Gap of a frustration-free condensate with 5 modes

N bosons with annihilators a, b, c, d, e have the Hamiltonian H/N, where H = B₁†B₁ + B₂†B₂ + B₃†B₃ + B₄†B₄ + B₅†B₅ + B₆†B₆ + B₇†B₇ + B₈†B₈ and
B₁ = ab − b²
B₂ = ac − ad
B₃ = ac − ae
B₄ = ac − bd
B₅ = ac − be
B₆ = ae − be
B₇ = c² − d²
B₈ = cd − e²
Bound the least nonzero level Δ as N → ∞.

All bounds are rounded outwards (lower ones down, upper ones up). The percentage width comes from the printed bounds.

H is a sum of positive terms hᵢⱼ, one for each pair of particles. On monomials in the creation operators it acts by differentiation, and is an integer matrix. It conserves n(c) + n(d) + n(e). Two particles: H = [[1,−2], [−1,2]] on ab,b²; H = [[4,−1,−1,−1,−1], [−1,1,0,0,0], [−1,0,2,0,−1], [−1,0,0,1,0], [−1,0,−1,0,2]] on ac,ad,ae,bd,be; H = [[2,−2], [−2,2]] on c²,d²; H = [[1,−2], [−1,2]] on cd,e²; and H = 0 on any other pair. So a pair term has norm 5.

Upper bounds. A condensate φ on which every B vanishes has zero energy. Move one boson to an eigenvector of the weighted sum of ∇B∇Bᵀ/|φ|². That state is an eigenstate of H/N up to an error of order 1/√N, so each nonzero eigenvalue x is at least Δ. A search for condensates with low x gave these examples. By amplitudes a:b:c:d:e,
1:0:0:0:0 has [[0,0,0,0,0], [0,1,0,0,0], [0,0,4,−1,−1], [0,0,−1,1,0], [0,0,−1,0,2]], x(x − 1)(x³ − 7x² + 12x − 5) = 0, so Δ ≤ 0.6228.
1:1:0:0:0 has [[1,−1,0,0,0], [−1,1,0,0,0], [0,0,4,−2,−2], [0,0,−2,2,0], [0,0,−2,0,2]]/2, x²(x − 1)²(x − 3) = 0, so Δ ≤ 1.
0:0:1:1:−1 has [[7,−1,0,0,0], [−1,3,0,0,0], [0,0,5,−3,2], [0,0,−3,5,2], [0,0,2,2,4]]/3, x(x − 2)(3x − 8)(9x² − 30x + 20) = 0, so Δ ≤ (5 − √5)/3 ≤ 0.9214.
8:8:1:1:1 has [[67,−67,16,−8,−8], [−67,67,−16,8,8], [16,−16,261,−131,−130], [−8,8,−131,133,−2], [−8,8,−130,−2,132]]/131, x²(2248091x³ − 11326260x² + 16030732x − 6952608) = 0, so Δ ≤ 1.001.
2:2:1:1:1 has [[7,−7,4,−2,−2], [−7,7,−4,2,2], [4,−4,21,−11,−10], [−2,2,−11,13,−2], [−2,2,−10,−2,12]]/11, x²(1331x³ − 7260x² + 11572x − 5688) = 0, so Δ ≤ 1.052.
1:1:1:1:1 has [[4,−4,2,−1,−1], [−4,4,−2,1,1], [2,−2,9,−5,−4], [−1,1,−5,7,−2], [−1,1,−4,−2,6]]/5, x²(25x³ − 150x² + 278x − 162) = 0, so Δ ≤ 1.253.

Lower bounds. H² sums products of pair terms that coincide (≥ 0), share one particle (T) or are disjoint (R ≥ 0). If T + tR ≥ κH for n particles and some fixed t, averaging over the n-subsets of N particles gives T + tR(n − 3)/(N − 3) ≥ κH(N − 2)/(n − 2). For large N the left side is at most H², so Δ ≥ κ/(n − 2). For n = 3, κ is the least generalized eigenvalue away from the zero mode. On the classes of connected states on which H acts, leaving out repeated spectra:
a²b,ab²,b³: H = [[2,−2,0], [−2,4,−6], [0,−2,6]], T = [[2,−6,12], [−6,20,−42], [4,−14,30]], κ² − 6κ + 1 = 0, κ = 3 − 2√2
a²c,a²d,a²e,abc,abd,abe,b²c,b²d,b²e: H = [[8,−2,−2,0,−1,−1,0,0,0], [−2,2,0,0,0,0,0,0,0], [−2,0,4,0,0,−1,0,0,0], [0,0,0,5,−1,−1,−2,−2,−2], [−2,0,0,−1,3,0,0,−2,0], [−2,0,−2,−1,0,5,0,0,−4], [0,0,0,−1,0,0,2,0,0], [0,0,0,−1,−1,0,0,4,0], [0,0,0,−1,0,−2,0,0,6]], T = [[36,−10,−12,2,−6,−6,0,2,4], [−10,4,2,0,1,1,0,0,0], [−12,2,10,1,1,−4,0,0,4], [4,0,2,10,−1,−1,−8,−6,−8], [−12,2,2,−1,7,1,2,−8,0], [−12,2,−8,−1,1,23,2,0,−30], [0,0,0,−4,1,1,0,2,2], [2,0,0,−3,−4,0,2,10,0], [4,0,4,−4,0,−15,2,0,28]], (κ − 1)(66κ⁷ − 985κ⁶ + 4873κ⁵ − 6689κ⁴ − 15003κ³ + 48834κ² − 34016κ − 392) = 0, κ = −2.100
the 12 states connected to ac²: (2κ − 3)(419κ¹⁰ − 8014κ⁹ + 53675κ⁸ − 129932κ⁷ − 63817κ⁶ + 701482κ⁵ − 583939κ⁴ − 709272κ³ + 802054κ² + 41304κ − 66056) = 0, κ = −1.758
c³,cd²,de²: H = [[6,−2,0], [−6,4,−2], [0,−2,2]], T = [[24,−12,4], [−36,18,−6], [12,−6,2]], κ(κ − 5) = 0, κ = 0
c²e,d²e: H = [[2,−2], [−2,2]], T = [[0,0], [0,0]], κ = 0
cde,e³: H = [[1,−6], [−1,6]], T = [[4,−24], [−4,24]], κ = 4
That proves nothing.
For n = 4, t = 1, κ is the least generalized eigenvalue away from the zero mode. On the classes of connected states on which H acts, leaving out repeated spectra:
a³b,a²b²,ab³,b⁴: H = [[3,−2,0,0], [−3,6,−6,0], [0,−4,9,−12], [0,0,−3,12]], T + R = [[6,−12,12,0], [−18,48,−72,72], [12,−48,114,−216], [0,12,−54,144]], (κ − 6)(κ² − 15κ + 6) = 0, κ = (15 − √201)/2
the 12 states connected to a³c: κ = −0.7064
the 18 states connected to a²c²: κ = −0.3319
the 20 states connected to ac³: κ = −0.5250
c⁴,c²d²,cde²,d⁴,e⁴: H = [[12,−2,0,0,0], [−12,8,−2,−12,0], [0,−4,3,0,−12], [0,−2,0,12,0], [0,0,−1,0,12]], T + R = [[120,−32,4,24,0], [−192,92,−16,−192,24], [48,−32,20,48,−144], [24,−32,4,120,0], [0,4,−12,0,120]], (κ − 8)(κ³ − 25κ² + 168κ − 176) = 0, κ = 1.278
c³d,c²e²,cd³,d²e²: H = [[9,−2,−6,0], [−3,4,0,−2], [−6,0,9,−2], [0,−2,−3,4]], T + R = [[90,−20,−84,16], [−30,12,24,−8], [−84,16,90,−20], [24,−8,−30,12]], (κ − 2)(7κ² − 94κ + 128) = 0, κ = (47 − √1313)/7
c³e,cd²e,de³: H = [[6,−2,0], [−6,4,−6], [0,−2,6]], T + R = [[24,−12,12], [−36,26,−42], [12,−14,30]], κ² − 9κ + 16 = 0, κ = (9 − √17)/2
That proves nothing.

Lower bounds on Δ as n grows. Knabe's version uses only the n-particle gap ε and the pair term's norm, and the other columns are κ/(n − 2):
n | largest matrix | gap ε of H ≥ | Knabe (ε − 5)/(n − 2) | t = 0 | t = 1 | t = 100 | seconds
3 | 12 | 0.7183 | none | fails (≈ −2.1) | fails (≈ −2.1) | fails (≈ −2.1) | 0.04
4 | 20 | 1.772 | none | fails (≈ −0.69) | fails (≈ −0.35) | fails (≈ −0.028) | 0.04
5 | 30 | 2.264 | none | fails (≈ −0.13) | 0.0341 | 0.322 | 0.08
7 | 63 | 3.303 | none | 0.113 | 0.250 | 0.550 | 0.1
10 | 144 | 5.062 | 0.00775 | 0.170 | 0.389 | 0.6133 | 0.5
15 | 396 | 8.256 | 0.250 | 0.171 | 0.507 | 0.6210 | 4

So 0.6210 ≤ Δ ≤ 0.6228, a width of 0.29% of the upper bound. A worst state (uncertified) at n = 15, t = 100 has mean composition 93:≈0:1:6:<1%, against 100:0:0:0:0% for the best condensate above.